Foreseeing from small pieces where a 2-RDM bound needs help: four empty orbitals and three lone pairs of Be₃ as a flat ring with equal angles and spacing 3.20 Å

Be₃, as a flat ring with equal angles and spacing 3.20 Å. It lies in the xz plane. We keep 6 electrons in 7 localized RHF/6-31G orbitals, and freeze the other 6. Filled in the mean field: 1 = s(Be3), 2 = s(Be2), 3 = s(Be1). Empty: 4 = pz(Be1), 5 = p(Be3), 6 = p(Be2), 7 = px(Be1).

H = Σ h_pq E_pq + ½ Σ (pq|rs)(E_pq E_rs − δ_qr E_ps), where E_pq = a_p†a_q + b_p†b_q, and a and b annihilate up and down electrons. Our bounds are for this finite model, defined by these rounded integrals, with h_pq = h_qp, (pq|rs) = (qp|rs) = (rs|pq) and all others zero. Repulsion integrals under 10 were replaced by their mean field. All energies are in millihartree.
h11 = −1320, h22 = −1320, h33 = −1320, h44 = −1168, h55 = −1148, h66 = −1148, h77 = −1148, h12 = −36, h13 = −35, h14 = −9, h16 = −16, h17 = −16, h23 = −35, h24 = −9, h25 = 16, h27 = 16, h34 = −114, h35 = −16, h36 = 16, h45 = −32, h46 = 32, h56 = 32, h57 = −31, h67 = −31
(11|11) = 345, (11|22) = 167, (11|33) = 167, (11|44) = 171, (11|55) = 343, (11|66) = 164, (11|77) = 164, (22|22) = 345, (22|33) = 167, (22|44) = 171, (22|55) = 164, (22|66) = 343, (22|77) = 164, (33|33) = 345, (33|44) = 349, (33|55) = 164, (33|66) = 164, (33|77) = 343, (44|44) = 380, (44|55) = 166, (44|66) = 166, (44|77) = 334, (55|55) = 369, (55|66) = 163, (55|77) = 163, (66|66) = 369, (66|77) = 163, (77|77) = 369
(15|15) = 72, (26|26) = 72, (34|34) = 73, (37|37) = 72, (47|47) = 19
(11|14) = −22, (11|16) = −22, (11|17) = −22, (11|25) = −19, (11|26) = 16, (11|34) = 28, (11|35) = 19, (11|37) = 16, (22|15) = −16, (22|16) = 19, (22|24) = −22, (22|25) = 22, (22|27) = 22, (22|34) = 28, (22|36) = −19, (22|37) = −16, (33|14) = 21, (33|15) = 16, (33|17) = 19, (33|24) = 21, (33|26) = −16, (33|27) = −19, (33|35) = −22, (33|36) = 22, (44|14) = 23, (44|15) = 14, (44|17) = 17, (44|24) = 23, (44|26) = −14, (44|27) = −17, (44|35) = −23, (44|36) = 23, (55|14) = −23, (55|16) = −22, (55|17) = −22, (55|25) = −21, (55|26) = 18, (55|34) = 25, (55|35) = 21, (55|37) = 18, (66|15) = −18, (66|16) = 21, (66|24) = −23, (66|25) = 22, (66|27) = 22, (66|34) = 25, (66|36) = −21, (66|37) = −18, (77|14) = 19, (77|15) = 18, (77|17) = 21, (77|24) = 19, (77|26) = −18, (77|27) = −21, (77|35) = −22, (77|36) = 22
(13|34) = 10, (23|34) = 10

We want to raise a lower bound on the energy E of the lowest singlet. In a large molecule, trying every condition would be too slow. Can small pieces of it, as in the method of increments, tell us which to add? The variational 2-RDM (two-electron reduced density matrix) lower bound, or bootstrap, is a semidefinite program. Its unknowns are the one- and two-body moments (expectation values), and it minimizes ⟨H⟩ under conditions that the true state meets. The moments that it finds, the minimizer, need not be those of any state. They can be taken real, and averaged over spin rotations. We start with the sum rules ⟨N⟩ = 6, ⟨E_pq N⟩ = 6⟨E_pq⟩ and ⟨S²⟩ = 0, and with ⟨O†O⟩ ≥ 0 for every O that removes two electrons (the P condition), adds two (Q) or moves one (G). At each step we try several further conditions, and keep the cheapest that gains at least nine tenths as much as the best.

For orbital 1, say, α1 = a1†a1, β1 = b1†b1, α1′ = 1 − α1, n1 = E11, m1 = 2 − n1, and d1 projects on double occupation. A configuration lists the number of electrons in each orbital. The upper bound comes from a truncated configuration-interaction (CI) trial state, here CI with at most two singly occupied orbitals, at −4939.251. Its main configurations, with their weights rounded down, are 2220000 84.7%, 0220200 3.8%, 2020020 3.8%, 2200002 3.1%, 2202000 2.8%, 0020220 0.17%. We build several such states with the help of full CI, which is affordable here, and pick one with a small error. Full CI also guides the search, by showing how much is left to gain. Numbers are computed in floating point unless they are called proved. Proved bounds are rounded outwards. Unproved energies and gains can be off by 1 in their last digit, as we round them so that they add up. Working uses the printed numbers, an expectation value given without working uses the unrounded moments, and a 0 may be a small number rounded.

We group each empty orbital with the filled one with which it has the largest exchange integral (pq|pq), which gives {1,5}, {2,6} and {3,4,7}. A piece is a few of these groups, with the other orbitals frozen at their mean-field occupations. P, Q and G are exact for two electrons or two holes, so the error starts with pairs of groups. We compare them with the lowest singlet of each such piece that has two to four empty orbitals.
piece | filled orbitals | gap
{1,2,5,6} | s(Be3) and s(Be2) | 0.193
{1,3,4,5,7} | s(Be3) and s(Be1) | 0.968
{2,3,4,6,7} | s(Be2) and s(Be1) | 0.968
If these errors simply added, the whole bound's would be 2.129.

Step 1. P, Q and G give −4947.366, which leaves a gap of 8.115. We show a few of the moments, rounded, in units of 10⁻⁴. We mostly pick ones that differ a lot from the trial state's, or that a test below depends on.
moment | meaning | trial state | minimizer
d7 | px(Be1) doubly occupied | 353 | 428
m1m3 | holes in s(Be3) times holes in s(Be1) | 131 | 1550
m2m3 | holes in s(Be2) times holes in s(Be1) | 131 | 1550
m3n5 | holes in s(Be1) times electrons in p(Be3) | 143 | 1535
E53 | an electron from s(Be1) to p(Be3) | 80 | 388
E63 | an electron from s(Be1) to p(Be2) | −80 | −388
E71E27 | electrons from s(Be3) to px(Be1) and from px(Be1) to s(Be2) | −2 | −462
Against the trial state, the minimizer changes the terms of H that move no electrons by +42.09. Among the others, it saves most on moving an electron from s(Be1) to p(Be3) (−3.90), then an electron from s(Be1) to p(Be2) (−3.90), then an electron from s(Be3) to px(Be1) (−3.76).
With K = n4 + n5 + n6 + n7 electrons excited, ⟨K(K − 1)⟩/⟨K⟩ would be 1 for double excitations alone. It is 1.20 in the trial state and 2.28 in the minimizer, whose excitations come in larger bunches.

To find the numbered tests, we scan thousands of simple inequalities at the minimizer, and pick a few that it breaks, favouring short ones with a large estimated gain.

Erdahl's T2 condition is ⟨O†O + OO†⟩ ≥ 0 for any sum O of products of a creator followed by two annihilators. The three-body terms cancel.
(1) This tests the amplitude for moving an electron from s(Be3) to s(Be2) with the T2 operators u = b7†a1a7, v = b7†a2a7 and w = b7†a1a5, writing (u,v) for ⟨u†v + vu†⟩.
(u,u) = ⟨α1α7β7′ + α1′α7′β7⟩ = ⟨α7 − α1′α7 + α1′β7 − α7β7⟩ = 588 − 285 + 190 − 428 = 65
(v,v) = ⟨α2α7β7′ + α2′α7′β7⟩ = ⟨α7 − α2′α7 + α2′β7 − α7β7⟩ = 588 − 285 + 190 − 428 = 65
(w,w) = ⟨α1α5β7′ + α1′α5′β7⟩ = ⟨α5 − α1′α5 + α1′β7 − α5β7⟩ = 794 − 607 + 190 − 186 = 191
(u,v) = ⟨a2†a1α7 − a2†a1β7⟩ = 138 − 44 = 94
(u,w) = ⟨a7†a5 − a7†a5α1′ − a7†a5β7⟩ = 127 − 54 − 16 = 57
(v,w) = ⟨a2†a7†a5a1⟩ = −28
For O = 3u − 3v − w, (O,O) = 9(65) + 9(65) + 191 − 18(94) − 6(57) + 6(−28) = −841, which is impossible. The trial state gives 153.

T1 is like T2, but for products of three annihilators. Braces limit O to some orbitals. Doublet or quartet limits O to that spin. We can ask that a few orbitals have a positive reduced density matrix, with only the electron numbers and spins that the other orbitals can complete. Its higher moments are new unknowns, shared with any other condition on those orbitals.
A condition's cost is its number of Lagrange multipliers: one for an equation or inequality, and r(r + 1)/2 for each spin block with r rows, which makes 3724 for P, Q and G. Its gain is the rise in the bound when we add it and solve again. Its gain in its piece is defined in the same way, for the piece made of its own orbitals, with the conditions kept so far that lie there.
condition | cost | gain in its piece | gain
T1 on {1,2,5,6} | 220 | 0.178 | 0.147
T1 on {1,3,4,5,7} | 875 | 0.728 | 0.796
T1 on {2,3,4,6,7} | 875 | 0.728 | 0.796
density matrix of {1,2,5,6} | 902 | 0.193 | 1.460
quartet T2 on {1,3,4,5,7} | 1275 | 0.792 | 0.881
quartet T2 on {2,3,4,6,7} | 1275 | 0.792 | 0.881
We keep the density matrix of {1,2,5,6}, and the gap falls to 6.655.

Step 2.
moment | meaning | trial state | minimizer
m1m3 | holes in s(Be3) times holes in s(Be1) | 131 | 1461
m2m3 | holes in s(Be2) times holes in s(Be1) | 131 | 1461
E53 | an electron from s(Be1) to p(Be3) | 80 | 412
E63 | an electron from s(Be1) to p(Be2) | −80 | −412
E63m3 | an electron from s(Be1) to p(Be2), times holes in s(Be1) | −2 | 219
⟨K(K − 1)⟩/⟨K⟩ is 2.15, against 1.20 in the trial state.

The negative eigenvalues of the whole T1 matrix, over spin orbitals, add up to −6130 in those units, with most weight on products of the orbitals 347 (6%), 125 (5%), 126 (5%) and 124 (5%). Those of T2 add up to −32909, led by 5†14 (2%), 6†24 (2%), 7†34 (2%) and 3†15 (2%).

(2) This tests the amplitude for moving an electron from s(Be1) to p(Be2) with the T2 operators u = b3†a2a3, v = b3†a2a6 and w = b2†a2a3.
(u,u) = ⟨α2α3β3′ + α2′α3′β3⟩ = ⟨β3′ + α2′α3′ − α2′β3′ − α3′β3′⟩ = 966 + 350 − 381 − 799 = 136
(v,v) = ⟨α2β3′α6 + α2′β3α6′⟩ = ⟨α2′ − α2′β3′ − α2′α6 + β3′α6⟩ = 755 − 381 − 573 + 329 = 130
(w,w) = ⟨α2β2′α3 + α2′β2α3′⟩ = ⟨β2′ − α2′β2′ + α2′α3′ − β2′α3′⟩ = 755 − 555 + 350 − 381 = 169
(u,v) = ⟨−a6†a3α2′ + a6†a3β3′⟩ = −(−43) + 109 = 152
(u,w) = ⟨−b3†b2 + b3†b2α2′ + b3†b2α3′⟩ = −170 + (−3) + 46 = −127
(v,w) = ⟨−a6†b2†b3a3⟩ = −11
For O = 4u − 3v + 2w, (O,O) = 16(136) + 9(130) + 4(169) − 24(152) + 16(−127) − 12(−11) = −1526, which is impossible. The trial state gives 219.

T2′ extends T2 by letting each of its two squares add its own single annihilators, on any of the same orbitals, to O.
condition | cost | gain in its piece | gain
T1 on {1,3,4,5,7} | 875 | 0.728 | 0.892
T1 on {2,3,4,6,7} | 875 | 0.728 | 0.892
quartet T2 on {1,3,4,5,7} | 1275 | 0.792 | 0.919
quartet T2 on {2,3,4,6,7} | 1275 | 0.792 | 0.919
T2′ on {1,2,5,6} | 2928 | 0.000 | 0.000
We keep T1 on {1,3,4,5,7}, and the gap falls to 5.763.

Step 3.
moment | meaning | trial state | minimizer
m2m3 | holes in s(Be2) times holes in s(Be1) | 131 | 1397
m3n6 | holes in s(Be1) times electrons in p(Be2) | 143 | 1500
E63 | an electron from s(Be1) to p(Be2) | −80 | −399
E72 | an electron from s(Be2) to px(Be1) | −47 | −362
E63m3 | an electron from s(Be1) to p(Be2), times holes in s(Be1) | −2 | 220
⟨K(K − 1)⟩/⟨K⟩ is 2.03, against 1.20 in the trial state.

(3) This tests the amplitude for moving an electron from s(Be1) to p(Be2) with the T2 operators u = b3†a2a3, v = b3†a2a6 and w = b5†a3a5.
(u,u) = ⟨α2α3β3′ + α2′α3′β3⟩ = ⟨β3′ + α2′α3′ − α2′β3′ − α3′β3′⟩ = 951 + 334 − 365 − 805 = 115
(v,v) = ⟨α2β3′α6 + α2′β3α6′⟩ = ⟨α2′ − α2′β3′ − α2′α6 + β3′α6⟩ = 747 − 365 − 572 + 347 = 157
(w,w) = ⟨α3α5β5′ + α3′α5′β5⟩ = ⟨α5 − α3′α5 + α3′β5 − α5β5⟩ = 683 − 318 + 260 − 505 = 120
(u,v) = ⟨−a6†a3α2′ + a6†a3β3′⟩ = −(−40) + 110 = 150
(u,w) = ⟨a5†b3†b5a2⟩ = −83
(v,w) = 0
For O = 3u − 2v + 2w, (O,O) = 9(115) + 4(157) + 4(120) − 12(150) + 12(−83) − 8(0) = −653, which is impossible. The trial state gives 142.

condition | cost | gain in its piece | gain
T1 on {1,2,5,6} | 220 | 0.000 | 0.000
quartet T2 on {1,2,5,6} | 300 | 0.000 | 0.000
T1 on {2,3,4,6,7} | 875 | 0.728 | 0.664
quartet T2 on {1,3,4,5,7} | 1275 | 0.127 | 0.272
quartet T2 on {2,3,4,6,7} | 1275 | 0.792 | 0.785
We keep quartet T2 on {2,3,4,6,7}, and the gap falls to 4.978.

Step 4.
moment | meaning | trial state | minimizer
m1m3 | holes in s(Be3) times holes in s(Be1) | 131 | 1179
m2m3 | holes in s(Be2) times holes in s(Be1) | 131 | 1274
m3n6 | holes in s(Be1) times electrons in p(Be2) | 143 | 1352
E53 | an electron from s(Be1) to p(Be3) | 80 | 442
E63 | an electron from s(Be1) to p(Be2) | −80 | −430
Against the trial state, the minimizer changes the terms of H that move no electrons by +26.95. Among the others, it saves most on moving an electron from s(Be1) to p(Be2) (−2.35), then an electron from s(Be1) to p(Be3) (−2.35), then an electron from s(Be3) to s(Be2) (−2.27).
⟨K(K − 1)⟩/⟨K⟩ is 2.02, against 1.20 in the trial state.

The negative eigenvalues of T1 add up to −3215, led by 126 (8%), 125 (7%), 256 (7%) and 347 (7%). Those of T2 add up to −17772, led by 6†26 (2%), 6†56 (2%), 5†26 (2%) and 3†15 (2%).

condition | cost | gain in its piece | gain
quartet T2 on {1,2,5,6} | 300 | 0.000 | 0.000
T1 on {2,3,4,6,7} | 875 | 0.064 | 0.151
quartet T2 on {1,3,4,5,7} | 1275 | 0.127 | 0.239
We keep quartet T2 on {1,3,4,5,7}, and the gap falls to 4.739.

Step 5.
moment | meaning | trial state | minimizer
m1m3 | holes in s(Be3) times holes in s(Be1) | 131 | 1201
m2m3 | holes in s(Be2) times holes in s(Be1) | 131 | 1289
m3n6 | holes in s(Be1) times electrons in p(Be2) | 143 | 1329
E21 | an electron from s(Be3) to s(Be2) | 115 | 429
E63 | an electron from s(Be1) to p(Be2) | −80 | −433
⟨K(K − 1)⟩/⟨K⟩ is 2.06, against 1.20 in the trial state.

condition | cost | gain in its piece | gain
T1 on {1,2,5,6} | 220 | 0.000 | 0.000
T1 on {2,3,4,6,7} | 875 | 0.064 | 0.164
T2′ on {1,2,5,6} | 2928 | 0.000 | 0.000
T2′ on {2,3,4,6,7} | 10455 | 0.174 | 1.383
We keep T2′ on {2,3,4,6,7}, and the gap falls to 3.356.

Step 6.
moment | meaning | trial state | minimizer
m1m3 | holes in s(Be3) times holes in s(Be1) | 131 | 1083
m1n4 | holes in s(Be3) times electrons in pz(Be1) | 75 | 662
m3n5 | holes in s(Be1) times electrons in p(Be3) | 143 | 1088
E21 | an electron from s(Be3) to s(Be2) | 115 | 379
E53 | an electron from s(Be1) to p(Be3) | 80 | 412
⟨K(K − 1)⟩/⟨K⟩ is 1.71, against 1.20 in the trial state.

The negative eigenvalues of T1 add up to −1473, led by 126 (9%), 156 (9%), 256 (8%) and 125 (8%). Those of T2 add up to −8222, led by 5†15 (3%), 2†15 (2%), 3†15 (2%) and 1†26 (2%).

condition | cost | gain in its piece | gain
T1 on {1,2,5,6} | 220 | 0.000 | 0.000
T1 on {2,3,4,6,7} | 875 | 0.000 | 0.000
T2′ on {1,3,4,5,7} | 10455 | 0.109 | 0.980
The last addition has cut the gain of T1 on {2,3,4,6,7} from 0.164 to 0.000. We keep T2′ on {1,3,4,5,7}, and the gap falls to 2.376.

At five of the six steps, a condition with the largest gain in its piece also gained most in the whole. These six additions cost 25237. Leaving out each addition in turn would lose 0.925, 0.000, 0.000, 0.000, 1.083 and 0.980. So quartet T2 on {2,3,4,6,7}, for one, could now be dropped. For comparison, P, Q and G would leave 4.130 with all of T1 at a cost of 6958, or 0.647 with all of T2′ at a cost of 74781.

For the conditions that we kept, the Lagrange multipliers write H as a constant plus terms with nonnegative expectation values (a sum-of-squares certificate, too long to print). Rounding them and the trial state, checking in exact arithmetic and rounding the result outwards proves −4941.628 ≤ E ≤ −4939.251.
Evaluating the certificate in the trial state shows where the remaining gap is, rounded so as to add up: 0.089 in P, 0.114 in Q, 1.147 in G, 0.222 in the density matrix of {1,2,5,6}, 0.002 in quartet T2 on {2,3,4,6,7}, 0.002 in quartet T2 on {1,3,4,5,7}, 0.400 in T2′ on {2,3,4,6,7} and 0.400 in T2′ on {1,3,4,5,7}. The other condition has under 0.001. Full CI gives −4939.742, so 0.491 of the gap is the trial state's own error.